OHe⁹⁺ at a bond length of 0.15: a lower bound from the local energy, built term by term

An electron moves around two fixed nuclei on the z axis: A, of charge 8, at z = −0.075, and B, of charge 2, at z = 0.075. Its distances are a from A and b from B. E is the ground-state energy. In atomic units, without the constant Coulomb energy between A and B,
  H = −∇²/2 + V, with V = −8/a − 2/b.
A large variational calculation gives E ≈ −43.3337 (computed), and the continuum starts at 0. The task is to prove a lower bound without a basis set.

Use the prolate spheroidal coordinates λ = 20(a + b)/3 and μ = 20(a − b)/3, and let p = λ² − μ², so that λ ≥ 1, −1 ≤ μ ≤ 1 and V = 80μ/p − 400λ/(3p). The lowest state is unique and has no nodes, so it is a function of λ and μ. With Δ = ∇²,
  |∇λ|² = 1600(λ² − 1)/(9p), |∇μ|² = 1600(1 − μ²)/(9p), ∇λ·∇μ = 0, Δλ = 3200λ/(9p), Δμ = −3200μ/(9p).

The local energy of φ = exp(−S) is
  W = Hφ/φ = V + ΔS/2 − |∇S|²/2.
For any state ψ of this form, integration by parts gives ⟨ψ|H − W|ψ⟩ = ∫|∇ψ − ψ∇φ/φ|²/2 ≥ 0, so E ≥ inf W (Barta's inequality). Here S must be finite inside the region. It may have cusps, but no kink across a surface, which would add a delta function to W. W is concave in the coefficients of S, so optimizing them is a convex problem with one constraint for each configuration, and only a few constraints are active. Adding a multiple of f to S changes W at the rate Δf/2 − ∇S·∇f. It can raise the best bound by at most its coefficient times the sum of these rates, weighted by the active constraints' Lagrange multipliers. Limits are for ε → 0⁺. Where W diverges, the constraint is that its leading coefficient is not negative, and the rates are those of that coefficient. The rates use the printed coefficients. Multipliers and optimized values are only computed. The multipliers add up to 1, apart from those where W diverges, and negligible ones are left out. “Proved” means that W ≥ the bound, with its denominators cleared, was verified rigorously for all configurations by Bernstein subdivision. Proved bounds are rounded down, and the gaps and their percentages come from the bounds and E as printed.

Start with S = αλ + βμ, for which
  W = −800α²(λ² − 1)/(9p) − 800β²(1 − μ²)/(9p) + 400(4α − 3)λ/(9p) + 80(9 − 20β)μ/(9p).
With β = 0.45 and α = 0.75, E ≥ −50 is proved, which leaves a gap of 6.7 to the computed E.
At the optimum, the active constraints are:
  (1) λ = 3, μ = 1 (on the axis, 0.15 from B): W = −800α²/9 + 200α/3 − 200β/9 − 40, multiplier 1
  (2) λ = 1, μ = ε − 1 (at A): εW → 800α/9 + 800β/9 − 320/3, multiplier 0.5
  (3) λ = 1 + ε, μ = 1 (at B): εW → 800α/9 − 800β/9 − 80/3, multiplier 0.25
Constraint (1) lies on μ = 1, where
  W = −800α²/9 + 80(9 − 20β)/(9(λ² − 1)) + 400(4α − 3)λ/(9(λ² − 1)).

Each new term comes from a scan of simple ones, with constants sized from the variational wave function. Every candidate in turn is added, with all the coefficients roughly optimized, and one is picked by how much of the gap it closes, with a penalty for a long Δf. The other candidates shown are sampled afterwards, favouring those that gain, but leaving out any that beat it or nearly tie. Pairs of the candidates shown are tried too, though some may be skipped. A pair is kept only if it looks clearly better than those tried that include the term picked and have no tiny coefficient. The search also tries dropping a term that it added earlier, or changing any constant in it. These tries are reported only when they are adopted.

Round 1. About 45 candidates are tried for a term γf, including these:
  f = ln(1 + μ²), Δf = (3200(1 − 3μ²)/(1 + μ²) + 6400(μ⁴ − μ²)/(1 + μ²)²)/(9p).
  f = μ²/(1 + μ²), Δf = (3200(1 − 3μ²)/(1 + μ²) + 3200(7μ⁴ − 5μ²)/(1 + μ²)² + 12800(μ⁴ − μ⁶)/(1 + μ²)³)/(9p).
  f = ln(2 + λ + μ), Δf = (3200(λ − μ)/(2 + λ + μ) + 1600(μ² − λ²)/(2 + λ + μ)²)/(9p).
  f = ln(4 − μ), Δf = (3200μ/(4 − μ) − 1600(1 − μ²)/(4 − μ)²)/(9p).
One more from the sample is left out, because its weighted sum of rates is unreliable.
With all the coefficients optimized again:
  f | rates at (1), (2), (3) | weighted sum | best γ | bound
  ln(1 + μ²) | −22, −89, −89 | −89 | −0.074 | −45.0
  μ²/(1 + μ²) | −11, −44, −44 | −44 | −0.10 | −46.4
  ln(2 + λ + μ) | −17, 89, 0 | 28 | no gain (meaning under about 1% of what is left to gain)
  ln(4 − μ) | 7.4, −18, 30 | 5.9 | 1.4 | −44.0
Keep ln(4 − μ), so that S = αλ + βμ + γ ln(4 − μ).
With γ = 1.44, β = 0.83 and α = 0.68, E ≥ −44.02 is proved, which leaves a gap of 0.69.
At the optimum, the active constraints are:
  (1) λ = 1.98, μ = −0.68 (0.098 from A): multiplier 0.66
  (2) λ = 2, μ = 0.5 (0.11 from B): multiplier 0.34

Round 2. About 45 candidates are tried for a term δf, including these:
  f = ln(5 + λ + μ), Δf = (3200(λ − μ)/(5 + λ + μ) + 1600(μ² − λ²)/(5 + λ + μ)²)/(9p).
  f = μ²/(1 + λ), Δf = (3200(1 − 3μ²)/(1 + λ) − 3200λμ²/(1 + λ)² + 3200μ²(λ² − 1)/(1 + λ)³)/(9p).
  f = μ⁴, Δf = 6400(3μ² − 5μ⁴)/(9p).
  f = 1/λ, Δf = −3200/(9λ³p).
  f = ln(1 + λ), Δf = 1600/(9(λ² − μ²)).
With all the coefficients optimized again:
  f | rates at (1), (2) | weighted sum | best δ | bound
  ln(5 + λ + μ) | 0.97, −7.0 | −1.7 | −0.17 | −43.77
  μ²/(1 + λ) | 2.5, 0.36 | 1.8 | 0.011 | −43.97
  μ⁴ | 51, 34 | 45 | 0.00028 | −43.97
  1/λ | 19, 18 | 19 | 0.019 | −43.65
  ln(1 + λ) | −8.6, −8.5 | −8.6 | −0.075 | −43.37
Keep ln(1 + λ), so that S = αλ + βμ + γ ln(4 − μ) + δ ln(1 + λ).
With δ = −0.0748, γ = 1.4, β = 0.81978 and α = 0.69849, E ≥ −43.368 is proved, which leaves a gap of 0.034.
At the optimum, the active constraints are:
  (1) λ = 1.75, μ = −0.68 (0.080 from A): multiplier 0.54
  (2) λ = 1.74, μ = 0.47 (0.095 from B): multiplier 0.29
  (3) λ = 1/ε + 1, μ = 0 (far away, in the midplane): W → −800α²/9, multiplier 0.17
Constraint (3) lies on λ = 1/ε + 1, where
  W → −800α²/9.

Round 3. About 40 candidates are tried for a term ηf, including these:
  f = μ⁶, Δf = 3200(5μ⁴ − 7μ⁶)/(3p).
  f = λμ, Δf = 0.
  f = ln(0.1 + μ²), Δf = (3200(1 − 3μ²)/(0.1 + μ²) + 6400(μ⁴ − μ²)/(0.1 + μ²)²)/(9p).
  f = ln(1 + μ²).
With all the coefficients optimized again:
  f | rates at (1), (2), (3) | weighted sum | best η | bound
  μ⁶ | 94, 29, 0 | 59 | 0.00013 | −43.360
  λμ | 31, −77, 0 | −5.6 | no gain
  ln(0.1 + μ²) | −110, −210, 0 | −120 | −0.000065 | −43.360
  ln(1 + μ²) | −16, −13, 0 | −12 | −0.0016 | −43.350
Keep ln(1 + μ²), so that S = αλ + βμ + γ ln(4 − μ) + δ ln(1 + λ) + η ln(1 + μ²).
With η = −0.0015, δ = −0.075, γ = 1.36, β = 0.809995 and α = 0.69835, E ≥ −43.3505 is proved, which leaves a gap of 0.017.
At the optimum, the active constraints are:
  (1) λ = 1.75, μ = −0.04 (0.13 from A): multiplier 0.33
  (2) λ = 1.75, μ = −0.85 (0.068 from A): multiplier 0.33
  (3) λ = 1.74, μ = 0.51 (0.092 from B): multiplier 0.17
  (4) λ = 1/ε + 1, μ = 0 (far away, in the midplane): W → −800α²/9, multiplier 0.17

Round 4. About 40 candidates are tried for a term ζf, including these:
  f = 1/λ.
  f = μ⁶.
  f = λ/(1 + λ), Δf = 3200/(9(1 + λ)²(λ² − μ²)).
  f = μ/λ, Δf = −3200(μ/λ³ + μ/λ)/(9p).
  f = ln(5 + λ + μ).
  f = μ²/(1 + μ²).
With all the coefficients optimized again:
  f | rates at (1), (2), (3), (4) | weighted sum | best ζ | bound
  1/λ | 15, 20, 17, 0 | 14 | 0.00031 | −43.3457
  μ⁶ | 0.0022, 23, 37, 0 | 14 | 0.000038 | −43.3495
  λ/(1 + λ) | −2.9, −3.9, −3.1, 0 | −2.8 | −0.0023 | −43.3436
  μ/λ | −15, 13, −22, 0 | −4.4 | −0.00013 | −43.3495
  ln(5 + λ + μ) | −2.6, 11, −5.6, 0 | 1.8 | 0.0023 | −43.3466
  μ²/(1 + μ²) | 59, −35, −29, 0 | 3.0 | 0.0012 | −43.3470
Keep λ/(1 + λ), so that S = αλ + βμ + γ ln(4 − μ) + δ ln(1 + λ) + η ln(1 + μ²) + ζλ/(1 + λ).
With ζ = −0.0023, η = −0.0016, δ = −0.07416, γ = 1.3563, β = 0.8091 and α = 0.698295, E ≥ −43.3439 is proved, which leaves a gap of 0.010.
At the optimum, the active constraints are:
  (1) λ = 2.21, μ = −0.04 (0.16 from A): multiplier 0.5493
  (2) λ = 2.21, μ = 0.51 (0.13 from B): multiplier 0.28
  (3) λ = 2.14, μ = −0.85 (0.097 from A): multiplier 0.08
  (4) λ = 1/ε + 1, μ = 0 (far away, in the midplane): W → −800α²/9, multiplier 0.06
  (5) λ = 1, μ = −0.85 (between A and B, 0.011 from A): multiplier 0.03
  (6) λ = 1, μ = 0.5 (between A and B, 0.038 from B): multiplier 0.0007
Constraint (5) lies on λ = 1, where
  W = 1600η/(9(1 + μ²)) − 3200ημ²/(9(1 + μ²)(1 − μ²)) − 3200ημ²/(9(1 + μ²)²) + 400(4α + 2δ + ζ − 3)/(9(1 − μ²)) + 80(9 − 20β)μ/(9(1 − μ²)) + 1600γμ/(9(1 − μ²)(4 − μ)) − 800γ/(9(4 − μ)²) − 800(β + 2ημ/(1 + μ²) − γ/(4 − μ))²/9.

Round 5. About 35 candidates are tried for a term κf, including these:
  f = ln(1.5 − μ), Δf = (3200μ/(1.5 − μ) − 1600(1 − μ²)/(1.5 − μ)²)/(9p).
  f = μ⁵, Δf = 16000(2μ³ − 3μ⁵)/(9p).
  f = μ/(10 + λ), Δf = (−3200μ/(10 + λ) − 3200λμ/(10 + λ)² + 3200μ(λ² − 1)/(10 + λ)³)/(9p).
  f = μ/(1 + λ), Δf = (−3200μ/(1 + λ) − 3200λμ/(1 + λ)² + 3200μ(λ² − 1)/(1 + λ)³)/(9p).
Two more from the sample are left out, because their weighted sums of rates are unreliable.
With all the coefficients optimized again:
  f | rates at (1), (2), (3), (4), (5), (6) | weighted sum | best κ | bound
  ln(1.5 − μ) | 2.57, 17.3, −14.9, 0, −208, 104 | −1.1 | −0.0051 | −43.3383
  μ⁵ | −0.023, 27, 6.0, 0, 83, 160 | 11 | 0.000088 | −43.3431
  μ/(10 + λ) | −1.30, −2.49, 2.52, 0, 45.4, −18.5 | 0.14 | no gain
  μ/(1 + λ) | −5.1, −6.7, 4.7, 0, 360, −130 | 6.4 | no gain
Keep ln(1.5 − μ), so that S = αλ + βμ + γ ln(4 − μ) + δ ln(1 + λ) + η ln(1 + μ²) + ζλ/(1 + λ) + κ ln(1.5 − μ).
With κ = −0.005, ζ = −0.0023, η = −0.0017, δ = −0.07423, γ = 1.3797, β = 0.81185 and α = 0.698253, E ≥ −43.3385 is proved, which leaves a gap of 0.0048.

In all, S = 0.698253λ + 0.81185μ + 1.3797 ln(4 − μ) − 0.07423 ln(1 + λ) − 0.0017 ln(1 + μ²) − 0.0023λ/(1 + λ) − 0.005 ln(1.5 − μ)
gives E ≥ −43.3385. The gap is 0.072% of the first one, and 0.011% of the binding energy. Optimized, all the terms give −43.3383, and leaving out one that was added earlier would give:
  without ln(4 − μ): −43.84
  without ln(1 + λ): −43.458
  without ln(1 + μ²): −43.354
  without λ/(1 + λ): −43.3444